Raising a lower bound a few operators at a time: 8 electrons in 6 orbitals of cis-dichloroethylene

cis-dichloroethylene (C₂H₂Cl₂, SMILES Cl/C=C\Cl, with its heavy atoms numbered from the left). It lies in the yz plane. Bond lengths in Å: C2–C3 1.32; C2–H5 1.08. We keep 8 electrons in 6 atom-centred combinations of RHF/6-31G* orbitals, and freeze the other 40. They are 1 = sp(C2→H5), 2 = s(H5), 3 = px(Cl1), 4 = p(Cl1), 5 = px(C2), 6 = px(C3).

Let a_p and b_p remove an up and a down electron from orbital p, and E_pq = a_p†a_q + b_p†b_q. Then H = Σ h_pq E_pq + ½ Σ (pq|rs) (E_pq E_rs − δ_qr E_ps) is defined by these rounded integrals, with h_pq = h_qp and (pq|rs) = (qp|rs) = (rs|pq). Any others are set to zero. That can drop small repulsion integrals, apart from their mean field, which we add to h. With that and the rounding, this H is only a model of the active space. Energies are in millihartree.
h11 = −3035, h22 = −2344, h33 = −2841, h44 = −2848, h55 = −2819, h66 = −2057, h12 = −428, h14 = 61, h24 = −15, h35 = −81, h36 = 3, h56 = −138
(11|11) = 828, (11|22) = 508, (11|33) = 266, (11|44) = 271, (11|55) = 615, (11|66) = 317, (22|22) = 817, (22|33) = 205, (22|44) = 211, (22|55) = 377, (22|66) = 232, (33|33) = 534, (33|44) = 473, (33|55) = 274, (33|66) = 186, (44|44) = 531, (44|55) = 270, (44|66) = 190, (55|55) = 613, (55|66) = 338, (66|66) = 616
(12|12) = 14, (14|14) = 3, (15|15) = 69, (16|16) = 2, (25|25) = 4, (34|34) = 30, (35|35) = 3, (56|56) = 6
(11|12) = 4, (11|14) = 17, (11|35) = −7, (11|56) = −15, (22|12) = 23, (22|14) = 8, (22|35) = −2, (22|56) = −4, (33|12) = −3, (33|14) = −4, (33|36) = 3, (44|12) = −2, (44|14) = −5, (44|24) = −2, (44|36) = 2, (44|56) = −2, (55|12) = −11, (55|14) = 7, (55|35) = −4, (55|56) = −7, (66|12) = −5, (66|14) = 2, (66|24) = 3, (66|35) = −4, (66|36) = 4, (66|56) = −7
(13|15) = −4, (14|35) = −2, (15|16) = −7, (15|25) = 2, (15|34) = −2, (15|45) = 2

E₀ is the lowest energy of this finite-basis H for 8 electrons with total spin 0. ⟨H⟩ is linear in the moments γ_pq = ⟨E_pq⟩ and Γ(pq|rs) = ⟨E_pq E_rs⟩ − δ_qr γ_ps, the spin-free one- and two-electron reduced density matrices (RDMs). As H is real, we can take the state to be real, with γ_pq = γ_qp and Γ(pq|rs) = Γ(rs|pq) = Γ(qp|sr). Minimizing ⟨H⟩ over all values of the moments that meet a chosen set of necessary conditions is a semidefinite program, and gives a lower bound (the variational 2-RDM method, or bootstrap).

Our operators are the excitations E_pq, the triplet excitations M_pq = √6 b_p†a_q, the singlet pairs S_pq = b_q a_p + b_p a_q, the triplet pairs T_pq = √6 a_q a_p, the hole pairs S† and T†, and c_p = √2 a_p and c†. The square roots only clear fractions. Averaging a state over all directions of its spin leaves γ and Γ unchanged, so we always do so, for trial states too. Then γ and Γ determine the averages of our operators' products. Normal ordering gives
⟨E_pq†E_rs⟩ = δ_pr γ_qs + Γ(qp|rs)
⟨M_pq†M_rs⟩ = 3δ_pr γ_qs − Γ(qp|rs) − 2Γ(qs|rp)
⟨S_pq†S_rs⟩ = Γ(pr|qs) + Γ(ps|qr)
For holes, add 2δ_pq w_rs + 2δ_rs w_pq − δ_ps w_rq − δ_rq w_ps to each Γ(pq|rs), where w = δ − γ.

The N-representability conditions that we impose are:
- Sum rules, two for the number of electrons and one for the total spin: Σ γ_pp = 8, Σ_r Γ(pq|rr) = 7γ_pq and Σ_r Γ(pr|rq) = −2γ_pq.
- Box bounds: 0 ≤ γ_pp ≤ 2, 0 ≤ Γ(pp|qq) ≤ 4, and any other γ is within ±1 and Γ within ±2.
- ⟨A†A⟩ ≥ 0 for each single operator A above.
- The square O†O has ⟨O†O⟩ ≥ 0 for every real combination O of the operators in a chosen basis, so that their moment matrix ⟨A†B⟩ is positive semidefinite. It has a block for each type of operator, and the constant 1 counts as type E. Complete blocks give the P (S, T), Q (S†, T†) and G (E, M) conditions.

This H is small enough to diagonalize, so we do that first. To make a trial state, we take the main kets of the exact lowest state, and optimize and round their amplitudes. This trial state, which we don't normalize, gives an upper bound. In its kets, pq creates the singlet pair a_p†b_q† + a_q†b_p†, and pp creates a_p†b_p†.
ψ = 200|12 33 44 56⟩ + 194|11 33 44 56⟩ + 141|11 33 44 66⟩ + 136|22 33 44 56⟩ + 131|12 33 44 55⟩ + 129|12 33 44 66⟩ + 122|11 33 44 55⟩ + 99|22 33 44 55⟩ + 82|22 33 44 66⟩ − 43|12 36 44 55⟩ − 40|11 36 44 55⟩ − 33|22 36 44 55⟩ + 32|11 35 44 66⟩ + 32|12 35 44 66⟩ + 22|22 35 44 66⟩ + 21|11 24 33 56⟩ + 15|11 24 33 66⟩ − 15|14 22 33 56⟩ + 13|11 24 33 55⟩ + 12|15 26 33 44⟩ − 10|14 22 33 55⟩ − 10|14 22 33 66⟩ − 8|33 44 55 66⟩ − 4|11 24 36 55⟩ + 4|11 44 55 66⟩ + 4|12 44 55 66⟩ + 3|11 24 35 66⟩ + 3|14 22 36 55⟩ − 2|14 22 35 66⟩
Its energy is U ≈ −13635.790, and its correlation energy, counted from the determinant of its most occupied natural orbitals, is 43. The orbitals hold 1.15, 0.86, 1.95, 1.99, 1.03 and 1.02 electrons. By the gap we mean U minus the lower bound, and by a gain or loss a rise or fall of the lower bound. We also solve with complete blocks beforehand, and use that bound and E₀ to judge our progress and decide when to stop.

We start with the operators that come nearest to annihilating ψ, those whose ⟨A†A⟩ in ψ is under 0.3 times its average over all states with this number and spin:
Block E: E31, E32, E34, E35, E36, E41, E42, E43, E45, E46
Block M: M31, M32, M33, M34, M35, M36, M41, M42, M43, M44, M45, M46
Block S: S22
Block S†: S13†, S14†, S23†, S24†, S33†, S34†, S35†, S36†, S44†, S45†, S46†
Block T: T12, T56
Block T†: all but T15†, T16†, T25† and T26†
Block c†: c3†, c4†
The bound is then −14938.

At each step we look for single operators or small groups that would rule out the current minimizer, and shortlist them, mainly by cheap estimates that use ψ. We try each candidate by solving again, and keep the one that raises the bound most per operator. Those that we show or work through are picked afterwards: the winner, and a sample that favours large gains and violations. Choices are made before rounding, and ties or very near ties are broken arbitrarily. Gains, losses and computed bounds follow from the rounded gaps, so a very small gain or loss shows as zero. Moments, matrix entries, weights and other diagnostics are each rounded from unrounded values, so they can disagree in the last digits, or show as zero when small. Numbers are computed in floating point unless they are called proved. Proved bounds are rounded outwards, and the windows between them come from the printed numbers, as do percentages. By the minimizer we mean the optimal moments, taken near their analytic centre if they aren't unique.

The dual solution is a certificate: it writes ⟨H⟩ as the bound plus nonnegative terms, such as weighted squares. A term's slack is its value in ψ, so the slacks add up to the gap and show where the bound, or ψ, falls short. In a tight certificate, an operator's square can therefore have a large weight only if the operator nearly annihilates ψ. A certificate's split into squares isn't unique, so squares that we quote in different places can come from different splits. In tables, O combines the new operators, and perhaps some already in the basis, so that its square has a negative average at the minimizer.

Step 1. The gap is 1302. We try 30 candidates, and show 9.
Terms with most slack, taking at most one from each block: 69(2 + Γ(15|15)) has 138; 38(2 + Γ(12|22)) has 91; 114(1 − γ35) has 89.
The off-diagonal moments that lower the minimizer's energy most, relative to ψ, are Γ(15|15) = −2 (−0.01 in ψ; coefficient 69 in ⟨H⟩, counting every term with this moment), γ35 = 1 (0.22 in ψ; coefficient −162 in ⟨H⟩), γ14 = −1 (−0.09 in ψ; coefficient 122 in ⟨H⟩) and Γ(12|22) = −2 (0.40 in ψ; coefficient 46 in ⟨H⟩).
add | O | ⟨O†O⟩ | in ψ | gain
E13 | E43 − 0.6 E13 | −0.84 | 0.20 | 122
E33 | E35 − E36 − 0.7 E33 | −3.6 | 0.90 | 288
E44 | E35 − E36 − 0.7 E44 | −3.6 | 1.0 | 279
E54 | E34 + 0.6 E54 | −0.84 | 0.14 | 149
M11 | M35 + 0.8 M11 | −7.7 | 1.2 | 63
M66 | M66 − 0.8 M36 + 0.8 M41 | −16 | 1.6 | 49
T36 | T56 − 0.6 T36 | −2.5 | 0.42 | 105
c1† | c4† − 0.6 c1† | −0.84 | 0.21 | 122
c5† | c3† + 0.6 c5† | −0.84 | 0.14 | 149
We keep E33, which counts the electrons in px(Cl1). The new certificate has E33 in the square of E35 − 0.81 E41 − 0.53 E33 + 0.19 E42 + …, with weight 86, and its cross terms with E33 supply −91 of the coefficient −162 of γ35 in ⟨H⟩.

Step 2. The gap is 1014. We try 31 candidates, and show 11.
Slack in each block or other part of the certificate, leaving out any that rounds to zero: box bounds 674, single operators 272, E 46, M 4, S 8, S† 8, T† 2.
(a) The minimizer has Γ(14|66) = 2 (−0.09 in ψ; coefficient 4 in ⟨H⟩) and Γ(16|64) = 2 (0.05 in ψ; coefficient 0 in ⟨H⟩). For A = S46† and B = S16†,
⟨A†A⟩ = 2 − γ44 − γ66 + Γ(44|66) + Γ(46|64) = 0.00
⟨A†B⟩ = −γ14 + Γ(14|66) + Γ(16|64) = 4.44, ⟨B†B⟩ = 2 − γ11 − γ66 + Γ(11|66) + Γ(16|61) = 1.07
So O = A − 0.9B has ⟨O†O⟩ = −7.1, against 0.29 in ψ.
Adding S16† would constrain Γ(14|66) and Γ(16|64), whose box-bound terms have slack 17 + 8 = 25. It gains 24.
(b) The minimizer has Γ(11|14) = −2 (−0.06 in ψ; coefficient 34 in ⟨H⟩), γ11 = 1.11, Γ(11|11) = 0.22, Γ(11|44) = 2.11 and Γ(14|41) = −0.89. For O = M41 − 0.8 M11,
⟨O†O⟩ = [3γ11 − 2Γ(11|44) − Γ(14|41)] + 0.64[3γ11 − 3Γ(11|11)] + 4.8Γ(11|14) = 0.00 + 1.71 − 9.60 = −7.89, against 0.82 in ψ.
Adding M11 would constrain Γ(11|14), Γ(11|35) and Γ(13|51), whose box-bound terms have slack 35 + 18 + 8 = 61. It gains 52.
(c) The minimizer has Γ(12|12) = −2 (0.40 in ψ; coefficient 14 in ⟨H⟩), Γ(25|25) = −2 (0.00 in ψ; coefficient 4 in ⟨H⟩), Γ(15|15) = −2 (−0.01 in ψ; coefficient 69 in ⟨H⟩), Γ(22|22) = 0 and Γ(55|55) = 0.36. For O = S11 + S22 + 0.9 S55,
⟨O†O⟩ = 2Γ(11|11) + 2Γ(22|22) + 1.62Γ(55|55) + 4Γ(12|12) + 3.6Γ(15|15) + 3.6Γ(25|25) = 0.44 + 0.00 + 0.58 − 8.00 − 7.20 − 7.20 = −21.38, against 3.9 in ψ.
Adding S11 and S55 would constrain Γ(15|15), Γ(12|12) and Γ(25|25), whose box-bound terms have slack 138 + 34 + 8 = 180. They gain 150, and separately they gain 28 and 8.
Gains from other candidates: E11 → 40; E15 and E51 → 109; E66 → 49; M16 → 26; M66 → 26; S11, S14 and S55 → 187; S12 → 74; S11† → 49.
We keep S11 and S55. The new certificate has S11 in the square of S11 + 0.87 S55 + 0.18 S22, with weight 20, and its cross terms with S11 supply all of the coefficient 69 of Γ(15|15) in ⟨H⟩.

Step 3. The gap is 864. We try 29 candidates, and show 12.
(a) The minimizer has Γ(12|22) = −2 (0.40 in ψ; coefficient 46 in ⟨H⟩), Γ(11|22) = 0.76, Γ(12|21) = 0.20 and Γ(22|22) = 0.00. For O = S22 + 0.9 S12,
⟨O†O⟩ = 2Γ(22|22) + 0.81[Γ(11|22) + Γ(12|21)] + 3.6Γ(12|22) = 0.00 + 0.78 − 7.20 = −6.42, against 2.9 in ψ.
Adding S12 would constrain Γ(12|22) and Γ(15|25), whose box-bound terms have slack 91 + 8 = 99. It gains 92.
(b) The minimizer has Γ(16|64) = 2 (0.05 in ψ; coefficient 0 in ⟨H⟩), Γ(14|66) = 2 (−0.09 in ψ; coefficient 4 in ⟨H⟩), γ11 = 1.19, γ66 = 1, Γ(11|44) = 2.19, Γ(14|41) = −0.81 and Γ(66|66) = 0. For O = M41 + 0.8 M66,
⟨O†O⟩ = [3γ11 − 2Γ(11|44) − Γ(14|41)] + 0.64[3γ66 − 3Γ(66|66)] − 1.6[Γ(14|66) + 2Γ(16|64)] = 0.00 + 1.92 − 9.60 = −7.68, against 1.3 in ψ.
Adding M66 would constrain Γ(14|66), Γ(36|66), Γ(24|66) and Γ(16|64), whose box-bound terms have slack 17 + 15 + 13 + 8 = 53. It gains 27.
(c) The minimizer has Γ(11|14) = −2 (−0.06 in ψ; coefficient 34 in ⟨H⟩) and Γ(11|11) = 0.37. For O = M41 − 0.8 M11,
⟨O†O⟩ = [3γ11 − 2Γ(11|44) − Γ(14|41)] + 0.64[3γ11 − 3Γ(11|11)] + 4.8Γ(11|14) = 0.00 + 1.57 − 9.60 = −8.03, against 0.82 in ψ.
Adding M11 would constrain Γ(11|14), Γ(11|35) and Γ(13|51), whose box-bound terms have slack 35 + 18 + 8 = 61. It gains 52.
Gains from other candidates: E66 → 49; M15 → 19; M53 → 41; S14 → 37; S56 → 22; S66 → 16; S16† → 26; S55† → 14; c5† and c6† → 54.
We keep S12, which takes a singlet pair from sp(C2→H5) and s(H5). The new certificate has S12 in the square of S22 + 0.29 S12 + 0.27 S11 + 0.08 S55, with weight 45, and its cross terms with S12 supply all of the coefficient 4 of Γ(15|25) in ⟨H⟩.

Step 4. The gap is 772. We try 29 candidates, and show 8.
Terms with most slack: the square of S22 + 0.4 S11 + 0.27 S55 + 0.21 S12 with weight 57 has 115; the square of E35 − 0.83 E41 − 0.66 E33 + 0.19 E42 + … with weight 69 has 63.
Off the diagonal, the energy is lowered most by γ35 = 0.63 (0.22 in ψ; coefficient −162 in ⟨H⟩), Γ(11|14) = −2 (−0.06 in ψ; coefficient 34 in ⟨H⟩), γ14 = −0.58 (−0.09 in ψ; coefficient 122 in ⟨H⟩) and Γ(15|61) = 2 (−0.52 in ψ; coefficient −14 in ⟨H⟩).
The minimizer has Γ(16|16) = −2 (0.00 in ψ; coefficient 2 in ⟨H⟩), Γ(11|11) = 0.38 and Γ(66|66) = 0. For O = S66 + 0.9 S11,
⟨O†O⟩ = 2Γ(66|66) + 1.62Γ(11|11) + 3.6Γ(16|16) = 0.00 + 0.62 − 7.20 = −6.58, against 1.6 in ψ.
Adding S66 would constrain Γ(56|56) and Γ(16|16), whose box-bound terms have slack 14 + 4 = 18. It gains 16.
Other candidates:
add | O | ⟨O†O⟩ | in ψ | gain
E11, E14, E66 | E14 + E41 + 0.9 E11 − 0.9 E66 | −19 | 1.4 | 158
E66 | E66 + 0.8 E36 + 0.8 E42 | −5.1 | 1.4 | 49
M11 | M41 − 0.8 M11 | −8.0 | 0.82 | 52
M66 | M41 + 0.8 M66 | −7.7 | 1.3 | 27
S14 | S11 + 0.9 S14 | −5.3 | 1.9 | 36
S56 | S11 − S56 | −6.3 | 2.5 | 22
S15† | S13† − S15† | −6.5 | 0.57 | 19
We keep E11, E14 and E66.

Step 5. The gap is 614. We try 29 candidates, and show 10.
(a) The minimizer has Γ(15|45) = −2 (0.00 in ψ; coefficient 4 in ⟨H⟩), γ11 = 1.10, γ55 = 1.21, Γ(11|55) = 1.29, Γ(15|51) = −0.98, Γ(44|55) = 2.41 and Γ(45|54) = −1.20. For O = M45 − 0.9 M51,
⟨O†O⟩ = [3γ55 − 2Γ(44|55) − Γ(45|54)] + 0.81[3γ11 − 2Γ(11|55) − Γ(15|51)] + 5.4Γ(15|45) = 0.01 + 1.38 − 10.80 = −9.41, against 1.4 in ψ.
Adding M51 gains 26.
(b) The minimizer has Γ(13|15) = 2 (0.00 in ψ; coefficient −8 in ⟨H⟩), γ33 = 1.79, Γ(11|11) = 0.56, Γ(33|55) = 2.20 and Γ(35|53) = −0.80. For O = S11† − S35†,
⟨O†O⟩ = [4 − 4γ11 + 2Γ(11|11)] + [2 − γ33 − γ55 + Γ(33|55) + Γ(35|53)] − 4Γ(13|15) = 0.72 + 0.40 − 8.00 = −6.88, against 0.59 in ψ.
Adding S11† gains 15.
(c) The minimizer has Γ(13|51) = 2 (−0.12 in ψ; coefficient −8 in ⟨H⟩) and Γ(11|35) = 0.72. For O = M35 + 0.8 M11,
⟨O†O⟩ = [3γ55 − 2Γ(33|55) − Γ(35|53)] + 0.64[3γ11 − 3Γ(11|11)] − 1.6[Γ(11|35) + 2Γ(13|51)] = 0.03 + 1.04 − 7.55 = −6.48, against 1.2 in ψ.
Adding M11 gains 32.
Gains from other candidates: E21 → 45; E56 → 61; M15, M16 and M51 → 86; M53 → 37; S35 → 13; S56 → 21; S56† → 49.
We keep E56, which moves an electron from px(C3) to px(C2).

Step 6. The gap is 553. We try 30 candidates, and show 9.
Slack by part: box bounds 218, single operators 113, E 89, M 2, S 126, S† 2, T† 3.
(a) The minimizer has Γ(13|15) = 2 (0.00 in ψ; coefficient −8 in ⟨H⟩), γ11 = 1.16, γ55 = 1.15, Γ(11|33) = 2.31, Γ(11|55) = 1.06, Γ(13|31) = −1.15 and Γ(15|51) = −0.74. For O = M31 + 0.8 M15,
⟨O†O⟩ = [3γ11 − 2Γ(11|33) − Γ(13|31)] + 0.64[3γ55 − 2Γ(11|55) − Γ(15|51)] − 4.8Γ(13|15) = 0.01 + 1.32 − 9.60 = −8.27, against 1.0 in ψ.
Adding M15 gains 18.
(b) The minimizer has Γ(56|56) = −2 (0.29 in ψ; coefficient 6 in ⟨H⟩), Γ(56|66) = 0.96 (0.46 in ψ; coefficient −14 in ⟨H⟩), γ56 = 1, γ66 = 1, Γ(56|65) = 0.24 and Γ(66|66) = 0. For O = E65 + 0.9 E56 − 0.9 E66,
⟨O†O⟩ = [γ55 + Γ(56|65)] + 0.81[γ66 + Γ(56|65)] + 0.81[γ66 + Γ(66|66)] + 1.8Γ(56|56) − 1.8[γ56 + Γ(56|66)] − 1.62Γ(56|66) = 1.39 + 1.00 + 0.81 − 3.60 − 3.53 − 1.56 = −5.49, against 1.4 in ψ.
Adding E65 gains 73.
Gains from other candidates: M11 → 31; M22 → 6; M53 → 5; S56 → 22; S11† → 14; S55† → 27; T15† → 13.
We keep E65, which moves an electron from px(C2) to px(C3). The operator E65 − E66 takes an electron from the antibonding combination of px(C2) and px(C3), φ5 − φ6 (where φ_p is orbital p), which holds only 0.12 electrons. So its square averages to only 0.25 in ψ, against 1.6 for E65 alone. The new certificate has E65 in the square of E66 − 0.75 E65 − 0.17 E11 − 0.07 E41 + …, with weight 79, and its cross terms with E65 supply −120 of the coefficient −276 of γ56 in ⟨H⟩.

Step 7. The gap is 480. We try 30 candidates, and show 6.
Off the diagonal, the energy is lowered most by γ14 = −0.41 (−0.09 in ψ; coefficient 122 in ⟨H⟩), γ35 = 0.46 (0.22 in ψ; coefficient −162 in ⟨H⟩) and Γ(15|61) = 2 (−0.52 in ψ; coefficient −14 in ⟨H⟩).
add | O | ⟨O†O⟩ | in ψ | gain
1 | E66 − 0.5 E65 − 0.5 | −0.11 | 0.077 | 52
E55 | E66 − 0.8 E55 − 0.7 E65 | −1.7 | 0.44 | 41
M11 | M35 + 0.8 M11 | −6.2 | 1.2 | 36
M15 | M31 + 0.8 M15 | −8.0 | 1.0 | 18
S15, S16 | S15 − S16 | −6.1 | 0.14 | 27
S55† | S33† + S55† | −8.0 | 0.63 | 24
We keep the constant.

Step 8. The gap is 428. We try 29 candidates, and show 8.
(a) The minimizer has Γ(35|35) = −2 (0.01 in ψ; coefficient 3 in ⟨H⟩), γ33 = 1.92, γ55 = 1.05, Γ(33|33) = 1.84 and Γ(55|55) = 0.10. For O = S33† + S55†,
⟨O†O⟩ = [4 − 4γ33 + 2Γ(33|33)] + [4 − 4γ55 + 2Γ(55|55)] + 4Γ(35|35) = 0.00 + 0.00 − 8.00 = −8.00, against 0.63 in ψ.
Adding S55† gains 22.
(b) The minimizer has Γ(33|55) = 1.95 and Γ(35|53) = −0.95. For O = M35 − 0.8 M53,
⟨O†O⟩ = [3γ55 − 2Γ(33|55) − Γ(35|53)] + 0.64[3γ33 − 2Γ(33|55) − Γ(35|53)] + 4.8Γ(35|35) = 0.20 + 1.80 − 9.60 = −7.60, against 2.0 in ψ.
Adding M53 gains 6.
(c) The minimizer has Γ(55|56) = −0.53 (0.46 in ψ; coefficient −14 in ⟨H⟩), Γ(33|56) = 1.94 and Γ(56|65) = 0.86. For O = E55 − 0.8 E33 + 0.8 E65,
⟨O†O⟩ = [γ55 + Γ(55|55)] + 0.64[γ33 + Γ(33|33)] + 0.64[γ55 + Γ(56|65)] − 1.6Γ(33|55) + 1.6Γ(55|56) − 1.28Γ(33|56) = 1.15 + 2.41 + 1.22 − 3.12 − 0.85 − 2.48 = −1.67, against 0.19 in ψ.
Adding E55 gains 47.
Gains from other candidates: E16 → 7; M11 and M56 → 60; M15 → 18; S11† → 18; T15† → 16.
We keep E55, which counts the electrons in px(C2). The sum E55 + E66 counts the electrons in px(C2) and px(C3) together, and that number fluctuates much less than its parts: its variance is 0.048 in ψ, against 0.33 for E55 alone. The new certificate has E55 in the square of E55 + 0.51 E11 + 0.45 E66 − 2.9 + …, with weight 136.

Step 9. The gap is 381. We try 30 candidates, and show 11.
(a) The minimizer has Γ(15|54) = −1.59 (0.04 in ψ; coefficient 4 in ⟨H⟩), γ11 = 1.08, γ55 = 1.06, Γ(11|44) = 2.02, Γ(14|41) = −0.81, Γ(14|55) = −0.44 and Γ(55|55) = 0.29. For O = M41 − 0.7 M55,
⟨O†O⟩ = [3γ11 − 2Γ(11|44) − Γ(14|41)] + 0.49[3γ55 − 3Γ(55|55)] + 1.4[Γ(14|55) + 2Γ(15|54)] = 0.01 + 1.13 − 5.07 = −3.93, against 1.0 in ψ.
Adding M55 gains 6.
(b) The minimizer has Γ(13|15) = 2 (0.00 in ψ; coefficient −8 in ⟨H⟩), Γ(11|33) = 2.14, Γ(11|55) = 1.12, Γ(13|31) = −1.06 and Γ(15|51) = −0.97. For O = M31 + 0.9 M15,
⟨O†O⟩ = [3γ11 − 2Γ(11|33) − Γ(13|31)] + 0.81[3γ55 − 2Γ(11|55) − Γ(15|51)] − 5.4Γ(13|15) = 0.02 + 1.55 − 10.80 = −9.23, against 1.2 in ψ.
Adding M15 would constrain Γ(13|15), whose box-bound term has slack 16. It gains 22.
Gains from other candidates: E16 → 6; E21 → 36; M15, M51 and M61 → 89; S35 → 16; S56 → 33; S11† → 16; S16† → 7; S25† → 15; S55† → 13.
We keep E21, which moves an electron from sp(C2→H5) to s(H5).

Step 10. The gap is 345. We try 30 candidates, and show 13.
Slack by part: box bounds 141, single operators 25, E 72, M 1, S 104, S† 1, T† 1.
(a) The minimizer has Γ(15|45) = −2 (0.00 in ψ; coefficient 4 in ⟨H⟩), γ11 = 1.06, γ55 = 1.11, Γ(11|55) = 0.92, Γ(15|51) = −0.75, Γ(44|55) = 2.03 and Γ(45|54) = −1.04. For O = M45 − 0.9 M51,
⟨O†O⟩ = [3γ55 − 2Γ(44|55) − Γ(45|54)] + 0.81[3γ11 − 2Γ(11|55) − Γ(15|51)] + 5.4Γ(15|45) = 0.31 + 1.69 − 10.80 = −8.80, against 1.4 in ψ.
Adding M51 would constrain Γ(15|45), whose box-bound term has slack 8. It gains 23.
(b) The minimizer has Γ(12|55) = 1.56 (1.00 in ψ; coefficient −22 in ⟨H⟩) and Γ(12|24) = 0.85 (0.15 in ψ; coefficient 0 in ⟨H⟩). For A = E12, B = E55, C = E42 and D = E21,
⟨A†A⟩ = γ22 + Γ(12|21) = 1.71
⟨A†B⟩ = Γ(12|55) = 1.56, ⟨B†B⟩ = γ55 + Γ(55|55) = 1.66
⟨A†C⟩ = Γ(12|24) = 0.85, ⟨B†C⟩ = Γ(24|55) = 0.29, ⟨C†C⟩ = γ22 + Γ(24|42) = 0.08
⟨A†D⟩ = Γ(12|12) = −0.04, ⟨B†D⟩ = Γ(12|55) = 1.56, ⟨C†D⟩ = Γ(12|42) = 0.34, ⟨D†D⟩ = γ11 + Γ(12|21) = 1.77
So O = A − B − 0.9C + 0.8D has ⟨O†O⟩ = −2.6, against 0.79 in ψ.
Adding E12 would constrain γ12, whose box-bound term has slack 24. It gains 110.
(c) The minimizer has Γ(13|15) = 2 (0.00 in ψ; coefficient −8 in ⟨H⟩), γ33 = 1.95, Γ(11|11) = 0.44, Γ(33|55) = 2.13 and Γ(35|53) = −1.05. For O = S35† − 0.9 S11†,
⟨O†O⟩ = [2 − γ33 − γ55 + Γ(33|55) + Γ(35|53)] + 0.81[4 − 4γ11 + 2Γ(11|11)] − 3.6Γ(13|15) = 0.02 + 0.52 − 7.20 = −6.66, against 0.48 in ψ.
Adding S11† would constrain Γ(13|15), whose box-bound term has slack 16. It gains 15.
Gains from other candidates: E15 → 21; M11 → 27; M15 → 22; M15, M54 and M61 → 48; M22 → 27; M55 → 7; S56 → 32; S15† → 20; S16† → 7; T25 and T26 → 16.
We keep E12, which moves an electron from s(H5) to sp(C2→H5). The operator E12 − 0.9 E11 takes an electron from the antibonding combination of s(H5) and sp(C2→H5), φ2 − 0.9φ1, which holds only 0.03 electrons. So its square averages to only 0.047 in ψ, against 1.4 for E12 alone. The new certificate has E12 in the square of E12 − 0.96 E11 − 0.65 E55 + 2.13 + …, with weight 119.

Step 11. The gap is 234.5. We try 29 candidates, and show 7.
Slack by part: box bounds 121, single operators 23, E 41, M 1, S 47, T† 2.
Terms with most slack: the square of S22 + 0.82 S55 + 0.63 S11 − 0.19 S12 with weight 22 has 43; 14(2 − Γ(15|16)) has 28; the square of S15† with weight 63 has 23.
Off the diagonal, the energy is lowered most by Γ(15|15) = −0.45 (−0.01 in ψ; coefficient 69 in ⟨H⟩), Γ(15|16) = 2 (0.01 in ψ; coefficient −14 in ⟨H⟩) and Γ(15|61) = 1.08 (−0.52 in ψ; coefficient −14 in ⟨H⟩).
add | O | ⟨O†O⟩ | in ψ | gain
E44 | E12 − E44 + 0.9 E21 | −0.41 | 0.14 | 32.5
M15 | M31 + 0.9 M15 | −9.1 | 1.2 | 21.5
M15, M51, M61 | M15 + 0.9 M31 + 0.8 M61 + 0.3 M51 | −19 | 2.2 | 77.7
M51 | M45 − 0.9 M51 | −9.2 | 1.4 | 22.5
S56 | S11 − 0.9 S56 | −5.1 | 2.2 | 33.4
S11† | S35† − 0.9 S11† | −6.8 | 0.48 | 15.9
S16† | S46† − 0.9 S16† | −3.1 | 0.29 | 7.5
We keep S56, which takes a singlet pair from px(C2) and px(C3). The operator S56 − S55 takes an electron from the antibonding combination of px(C3) and px(C2), φ6 − φ5, which holds only 0.12 electrons. So its square averages to only 0.23 in ψ, against 1.4 for S56 alone. The new certificate has S56 in the square of S55 + 0.92 S11 − 0.23 S56, with weight 17, and its cross terms with S56 supply all of the coefficient −14 of Γ(15|16) in ⟨H⟩.

Step 12. The gap is 201.1. We try 30 candidates, and show 7.
(a) The minimizer has Γ(13|15) = 2 (0.00 in ψ; coefficient −8 in ⟨H⟩), γ11 = 1.08, γ55 = 1.11, Γ(11|33) = 2.11, Γ(11|55) = 1.09, Γ(13|31) = −1.04 and Γ(15|51) = −0.90. For O = M31 + 0.8 M15,
⟨O†O⟩ = [3γ11 − 2Γ(11|33) − Γ(13|31)] + 0.64[3γ55 − 2Γ(11|55) − Γ(15|51)] − 4.8Γ(13|15) = 0.06 + 1.31 − 9.60 = −8.23, against 1.0 in ψ.
Adding M15 would constrain Γ(13|15), whose box-bound term has slack 16. It gains 21.1.
(b) The minimizer has Γ(22|33) = 1.85 (1.67 in ψ), Γ(22|22) = 0.10 (0.29 in ψ), Γ(12|22) = 0.28 (0.40 in ψ; coefficient 46 in ⟨H⟩), γ22 = 0.95, γ33 = 1.95, Γ(12|21) = 0.76, Γ(12|33) = 1.92 and Γ(33|33) = 1.90. For O = E22 − 0.8 E33 + 0.6 E12,
⟨O†O⟩ = [γ22 + Γ(22|22)] + 0.64[γ33 + Γ(33|33)] + 0.36[γ22 + Γ(12|21)] − 1.6Γ(22|33) + 1.2Γ(12|22) − 0.96Γ(12|33) = 1.05 + 2.46 + 0.62 − 2.96 + 0.34 − 1.84 = −0.33, against 0.11 in ψ.
Adding E22 gains 33.8.
Gains from other candidates: E44 → 33.8; M51 → 22.6; S11† → 15.8; T15† → 22.6; T16† and T26† → 13.8.
We keep E22, which counts the electrons in s(H5). The new certificate has E22 in the square of E22 + 0.67 E12 + 0.4 E33 − 3.22 + …, with weight 300.

Steps 13 to 23, showing only what we keep:
step | gap | add | O | ⟨O†O⟩ | in ψ | gain
13 | 167.3 | E15 | E15 − E31 | −3.8 | 0.44 | 23.0
14 | 144.3 | E51 | E45 + 0.9 E51 | −3.4 | 0.44 | 34.6
15 | 109.7 | E16 | E15 − 0.9 E16 | −3.0 | 0.10 | 28.6
16 | 81.1 | E61 | E16 + E61 | −2.9 | 1.0 | 15.4
17 | 65.7 | S66 | S66 + 0.9 S55 − 0.7 S56 | −1.6 | 0.51 | 16.7
18 | 49.0 | E62 | E62 − 0.9 E61 | −2.8 | 0.03 | 8.1
19 | 40.9 | E52 | E51 − 0.7 E52 + 0.5 E61 | −0.48 | 0.024 | 12.2
20 | 28.65 | E53 | E35 + 0.8 E53 | −2.5 | 0.71 | 7.02
21 | 21.63 | E25 | E15 + 0.8 E25 + 0.8 E51 + 0.7 E61 | −0.54 | 0.070 | 5.92
22 | 15.71 | E26 | E16 + E26 − 0.9 E51 − 0.8 E61 | −0.25 | 0.076 | 3.05
23 | 12.66 | M11, M12, M21 | M11 − M12 + 0.4 M21 | −0.15 | 0.036 | 5.81

With 28 operators added, the bound is −13642.64 and the gap is 6.85. We stop here to keep the program small.

If a square averages to −v at the minimizer, forcing it up to zero should raise the bound by about kv²/2, where k is its stiffness. A new operator often gains more than that, since it allows other squares too. One extra solve gives the stiffness of every square: 1/k = gᵀ(∇²Φ)⁻¹g, where g is the gradient of that average with respect to the independent moments, and Φ = −μ Σ log det is the interior-point solver's barrier, summed over the blocks and scalar inequalities, at the central path's point with μ = gap/200. These estimates can be a poor guide, so we leave them out at steps where box bounds account for much of the gap.

To judge what completing one block would gain, we can add up kv²/2 over the negative eigenvectors that it would have at the last minimizer:
block | lowest eigenvalue | Σ kv²/2 | gain
E | −0.0083 | <0.01 | 0.45
M | −0.16 | 0.02 | 2.81
S | −0.031 | 0.05 | 0.57
S† | −0.10 | <0.01 | 3.11
T | 0.0009 | 0 | 0.00
T† | −0.0050 | <0.01 | 0.18
Completing every block, which gives all of P, Q and G, would leave a gap of 1.822. Adding the T1 and T2 conditions as well, ⟨O†O + OO†⟩ ≥ 0 for every cubic O, would leave 0.213.

Call an orbital full if it holds over 1.5 electrons in ψ, empty if under 0.5, and otherwise half-full. This is what the bound loses when a whole class of operators is taken out of the basis, leaving aside the constant and any linear operators:
block | takes electrons from | puts them into | operators | loss
E | half-full | half-full | 16 | 574
E | full | half-full | 2 | 21.98
E | half-full | full | 8 | 117.4
E | full | full | 3 | 1.51
M | half-full | half-full | 3 | 5.81
M | half-full | full | 8 | 1.46
M | full | full | 4 | 0.51
S | half-full, half-full | – | 6 | 23.1
S† | – | full, half-full | 8 | 1.11
S† | – | full, full | 3 | 0.79
T | half-full, half-full | – | 2 | 0.00
T† | – | half-full, half-full | 2 | 0.45
T† | – | full, half-full | 8 | 0.73
T† | – | full, full | 1 | 0.15

The sum-of-squares certificate for the conditions that we chose, rounded to rational numbers and verified in exact arithmetic, proves E₀ ≥ −13642.64. These are some of its main squares:
weight | operator | slack
356 | E11 − 0.42 E12 + 0.32 E21 − 0.71 + … | 0.5
238 | E22 + 0.5 E12 − 0.33 E21 − 0.84 + … | 0.3
120 | E55 − 0.46 E56 + 0.45 E65 − 1.3 + … | 0.3
78 | M11 − 0.7 M12 + 0.51 M21 + 0.36 M44 + … | 0.4
73 | E15 + 0.61 E25 − 0.43 E16 − 0.38 E43 + … | 1.4
34 | S56 − 0.83 S66 − 0.68 S55 − 0.16 S11 + … | 0.8
The operator E11 − 1.2 E12 takes an electron from the antibonding combination of sp(C2→H5) and s(H5), φ1 − 1.2φ2, which holds only 0.03 electrons. So its square averages to only 0.075 in ψ, against 1.7 for E11 alone.

With the trial state, we have proved −13642.64 ≤ E₀ ≤ −13635.79, a window of 6.85, or 16% of ψ's correlation energy. Our earlier diagonalization gave E₀ ≈ −13636.00, so the lower bound is off by 6.64 and the upper by 0.21.